Casimir inequalities for a spin-½ Heisenberg strip with two sites, two triangles and three squares per cell

Each cell n ∈ ℤ has spins aₙ and bₙ of length ½ (ħ = 1), and

H = Σₙ [aₙ·bₙ + bₙ·aₙ₊₁ + 2 (aₙ·bₙ₊₁ + bₙ·aₙ₊₂) + aₙ·aₙ₊₂].

Bound the ground-state energy per cell, e, in exact rationals by adding angular momenta.

Bounds and percentage ranges are rounded outwards (lower ends down, upper ends up). The gap and percentages come from the printed bounds.

Averaged over n, let x = ⟨aₙ·bₙ + bₙ·aₙ₊₁⟩/2, y = ⟨aₙ·bₙ₊₁ + bₙ·aₙ₊₂⟩/2 and z = ⟨aₙ·aₙ₊₂⟩, so that e = 2x + 4y + z. A block here is two groups of spins, with one coupling inside each and one between them. The pairs in a group of total length A add up to [A(A + 1) − Σs(s + 1)]/2, and groups of lengths A ≥ B have a scalar product in [−B(A + 1), AB]. A block's lowest level, averaged over its images under the lattice's symmetries, is a linear inequality on the means, and a linear program combines these.

Single bonds give x ≥ −3/4, y ≥ −3/4 and z ≥ −3/4, so e ≥ −3/2 − 3 − 3/4 = −21/4 = −5.25.

Blocks of three spins:
- b₁·(a₁ + a₂) ≥ −½×(1 + 1), so x ≥ −1/2 (the last optimum had −3/4).
- (a₁ + b₁ + a₃)² ≥ 3/4 (spin ½ or more) puts its three pairs' sum at or above (3/4 − 3×3/4)/2, so x + y + z ≥ −3/4 (was −9/4).
- b₂·(a₁ + a₄) ≥ −½×(1 + 1), so y ≥ −1/2 (was −3/4).
Then e = x + (x + y + z) + 3y ≥ −1/2 − 3/4 − 3/2 = −11/4 = −2.75. An optimal point is x = −1/2, y = −1/2, z = 1/4.

Blocks of four spins:
- b₂·(a₁ + a₂ + a₄) ≥ −½×(3/2 + 1), so x + 2y ≥ −5/4 (was −3/2).
Then e = (x + 2y) + (x + y + z) + y ≥ −5/4 − 3/4 − 1/2 = −5/2 = −2.5. An optimal point is x = −1/4, y = −1/2, z = 0. Such blocks of five or six gain nothing in x, y and z alone.

Bring in the uncoupled p = ⟨aₙ·aₙ₊₁⟩ and q = ⟨aₙ·aₙ₊₃⟩, which must cancel in the end:
- With a₁ + a₂ + a₄ of length ½ or 3/2, 3 b₂·(a₁ + a₂ + a₄) + a₁·a₂ + a₁·a₄ + a₂·a₄ is at least −9/4 − 3/4 = −3 or −15/4 + 3/4 = −3, so 3x + 6y + z + p + q ≥ −3.
- With a₂ + a₄ of length 0 or 1, −2 a₁·(a₂ + a₄) + a₂·a₄ is at least 0 − 3/4 = −3/4 or −1 + 1/4 = −3/4, so z − 2p − 2q ≥ −3/4.
Then e = (2/3)(3x + 6y + z + p + q) + (1/3)(z − 2p − 2q) ≥ −2 − 1/4 = −9/4 = −2.25. An optimal point is x = −1/12, y = −17/36, z = −7/36, p = 1/36, q = 1/4.

All two-group blocks of up to six among nine consecutive spins (ordered a₁, b₁, a₂, …), with 12 unknowns, stay at −9/4. The uncoupled p and q were picked with hindsight, by trying subsets of the means in this program's certificate.

From above, take products of blocks in which two groups at full length are coupled to their least total spin. The projection theorem gives the moments, and a bond between blocks has their product. Periods of 1, 2, 3 and 4 cells were searched.
- Single spins, repeated every cell: point a₁ up and b₁ down. Then x = −1/4, y = −1/4 and z = 1/4, so e ≤ −5/4 = −1.25.
- Pairs, repeated every cell: couple a₁ with b₂ to a singlet, so that ⟨a₁·b₂⟩ = −3/4. Then x = 0, y = (−3/4 + 0)/2 = −3/8 and z = 0, so e ≤ −3/2 = −1.5.
- Up to four spins: nothing lower was found.

Numerically, weighted clusters of 13 spins certify e ≥ −2.019 (6 s for the best cluster tried), and a matrix-product state of bond dimension 32 certifies e ≤ −1.935 (0.8 s). The gap between the rational bounds −9/4 and −3/2 is 0.750, about 39% of |e| ≈ 1.935. By the numerical bounds, the rational lower bound's own error is 30 to 42% of that gap.

The matrix-product state has x = −0.2405, y = −0.4036, z = 0.1603, p = 0.1799 and q = 0.1713 (uncertified). Its excess over −9/4, which includes its own error, is the sum of each inequality's slack times its multiplier:

inequality | slack | multiplier | product
3x + 6y + z + p + q ≥ −3 | 0.3684 | 2/3 | 0.2456
z − 2p − 2q ≥ −3/4 | 0.2079 | 1/3 | 0.0693

These products, from the rounded means, add up to 0.3149.

With coupling J on the x and z bonds, e = 2Jx + 4y + Jz. Keep to coupled pairs. Other blocks then matter too:
- b₂·(a₁ + a₂ + a₃ + a₄) ≥ −½×(2 + 1), so x + y ≥ −3/4.
- a₃·(a₁ + b₂ + b₃) ≥ −½×(3/2 + 1), so 2x + z ≥ −5/4.

J | optimal x, y, z | e ≥
0 to 2 | −1/4, −1/2, 0 | −2 − (1/2)J
2 to 4 | −1/2, −1/4, 0 | −1 − J
4 to 8 | −1/2, 0, −1/4 | −(5/4)J